The 4fσ level of OLi¹⁰⁺ at R = 4 bohr

An electron in ℝ³ has H = −½Δ − 8/r_A − 3/r_B in atomic units, with A and B fixed 4 apart. In ξ = (r_A+r_B)/4 and η = (r_B−r_A)/4, 4fσ has axial angular momentum m = 0, no node in ξ and 3 nodes in η. We enclose the 4fσ eigenvalue E.

Bounds are rounded outwards (lower ones down, upper ones up). Gaps and percentages come from the printed numbers, unless stated otherwise.

At R = 0 the level is the 4f state of charge 11, at −121/32. 1sσ, 2pσ, 3dσ and 4fσ never cross, so at large R they end at −32 (n = 1 on A), −8 (n = 2 on A), −9/2 (n = 1 on B) and −32/9 (n = 3 on A), 4fσ with parabolic numbers n₁ = 0, n₂ = 2. The multipole series −32/9 − 3/R − 27/(8R²) − 27/(8R³) estimates −4.569, without proof.

With E = −(1/8)p², 2r_Ar_B(H−E) splits into
X = −∂(ξ²−1)∂ + p²(ξ²−1) − 44ξ on ξ > 1 and Y = −∂(1−η²)∂ + p²(1−η²) − 20η on |η| < 1.
Let α be X's lowest eigenvalue, and β Y's fourth. Both grow with p, and they cancel at the p of 4fσ. So any p and λ with α ≥ λ ≥ −β prove E ≥ −(1/8)p², and the reverse inequalities prove the reverse.

For a lower bound take p = 6.1 and λ = −34.9, and put ν = 44/2p = 220/61 and x = 12.2(ξ−1). Expand in Laguerre functions, f = e^(−x/2) Σ cₖLₖ(x). X is the diagonal 24.4(k+1/2) − ν(ν−1) − 44, plus D†D with D = x d/dx + x/2 − 159/61. D†D is a sum of squares that link neighbouring k. Dropping the squares that reach k ≥ 2 can only lower X + 34.9. It leaves a diagonal tail ≥ 42.4 and this form, exact in the proof and rounded here:
−6.301c₀² + 18.10c₁² + (2.607c₀ + c₁)².
Gaussian elimination, here and below on the exact form, gives the pivots 0.493 (c₀), 5.33 (c₁). Each negative one counts an eigenvalue under λ, and with no negative pivot, α ≥ −34.9.

On series Σ (2l+1)uₗPₗ(η) of Legendre polynomials, Y − 34.9 has the form Σ [(2l+1)(l²+l−54.9)uₗ² + 20(l+1)(uₗ−uₗ₊₁)² + 37.21(l+1)(l+2)(uₗ−uₗ₊₂)²/(2l+3)]. Dropping the squares that reach l ≥ 11 leaves a tail ≥ 77.1 and this symmetric 11×11 band matrix:
l | diagonal | to l+1 | to l+2 | pivot
0 | −10.09 | −20 | −24.81 | −10.1
1 | −54.05 | −40 | −44.65 | −14.4
2 | −55.90 | −60 | −63.79 | 10.9
3 | −32.96 | −80 | −82.69 | −612
4 | 31.17 | −100 | −101.5 | 241
5 | 149.0 | −120 | −120.2 | 159
6 | 332.7 | −140 | −138.9 | 187
7 | 594.3 | −160 | −157.6 | 202
8 | 945.9 | −180 | −176.3 | 282
9 | 1204 | −200 | – | 388
10 | 1533 | – | – | 838
With 3 negative pivots, β ≥ 34.9 and E ≥ −(1/8)(6.1)² ≥ −4.652.

For an upper bound keep every square, but set the coefficients with k ≥ 2 or l ≥ 11 to zero, which can only raise α and β. At p = 6.05, λ = −34.7 and ν = 40/11, X + 34.7 gives
−6.787c₀² + 17.41c₁² + (2.636c₀ + c₁)² + (1.636c₁)²,
which is about −1.2 at (c₀, c₁) = (5, −1), so α < −34.7. Y − 34.7 gives Σ [(2l+1)(l²+l−54.7)uₗ² + 20(l+1)(uₗ−uₗ₊₁)² + 36.6025(l+1)(l+2)(uₗ−uₗ₊₂)²/(2l+3)]:
l | diagonal | to l+1 | to l+2 | pivot
0 | −10.30 | −20 | −24.40 | −10.3
1 | −54.18 | −40 | −43.92 | −15.3
2 | −56.35 | −60 | −62.75 | 5.03
3 | −33.64 | −80 | −81.34 | −1218
4 | 30.27 | −100 | −99.83 | 228
5 | 147.9 | −120 | −118.3 | 150
6 | 331.4 | −140 | −136.6 | 172
7 | 592.8 | −160 | −155.0 | 154
8 | 944.1 | −180 | −173.4 | 20.2
9 | 1397 | −200 | – | −13039
10 | 1965 | – | – | 2251
With 4 negative pivots, β < 34.7 and E < −4.575.

Keeping N Laguerre and L Legendre terms, and tuning p, gives these bounds on E. The spreads are the distances between the two bounds on α, and on β, at the true p.
N | L | α spread | β spread | lower | upper | gap/(−E) | time
0 | 0 | – | – | −84.1 | none | – | 6 ms
2 | 5 | 0.04 | 20 | −14.3 | −3.8 | 227% | 10 ms
2 | 7 | 0.04 | 5 | −5.10 | −4.38 | 16% | 10 ms
2 | 9 | 0.04 | 1 | −4.77 | −4.59 | 3.9% | 10 ms
2 | 11 | 0.04 | 0.03 | −4.627 | −4.615 | 0.26% | 10 ms
3 | 13 | 3×10⁻⁵ | 0.0004 | −4.616757 | −4.616702 | 0.0012% | 10 ms
3 | 15 | 3×10⁻⁵ | 2×10⁻⁶ | −4.6167099 | −4.6167056 | 9.3×10⁻⁵% | 10 ms
4 | 15 | 6×10⁻⁹ | 2×10⁻⁶ | −4.61670641 | −4.61670615 | 5.6×10⁻⁶% | 10 ms
The first row, with no squares, solves 2p + 22/p − 484/p² = 52. With long cuts but one whole group of squares omitted, the bound is −25.5 without p²(1−η²) (452% too low), −9.88 without 20(1−η) (114% too low) and −5.37 without D†D (16% too low). The estimate −4.569 was 1.0% too high.

Uncertified, the eigenfunctions of X and Y for 4fσ have ⟨ξ⟩ = 1.105, ⟨ξ²⟩ = 1.232, ⟨η⟩ = 0.403 and ⟨η²⟩ = 0.314. So ⟨1/r_A⟩ = (1/2)(1.105 + 0.403)/(1.232 − 0.314) = 0.821, ⟨1/r_B⟩ = (1/2)(1.105 − 0.403)/(1.232 − 0.314) = 0.382. Their unrounded values give ⟨−½Δ⟩ = 3.10 and, by the virial theorem, dE/dR = 0.38.

Changing the number of ξ nodes from 0, cuts that reach a gap of 0.01% before rounding give:
level | ξ, η nodes | p | N | L | E
4fσ | 0, 3 | 6.1 | 3 | 13 | [−4.6168, −4.6167]
5fσ | 1, 3 | 4.7 | 4 | 11 | [−2.7153, −2.7150]
6fσ | 2, 3 | 3.7 | 6 | 10 | [−1.7388, −1.7385]
7fσ | 3, 3 | 3.2 | 7 | 10 | [−1.2427, −1.2425]
8fσ | 4, 3 | 2.7 | 8 | 10 | [−0.94085, −0.94082]
Written as −121/(2(n−δ)²), their midpoints have the quantum defects δ ≈ 0.380, 0.280, 0.101, 0.022 and −0.019.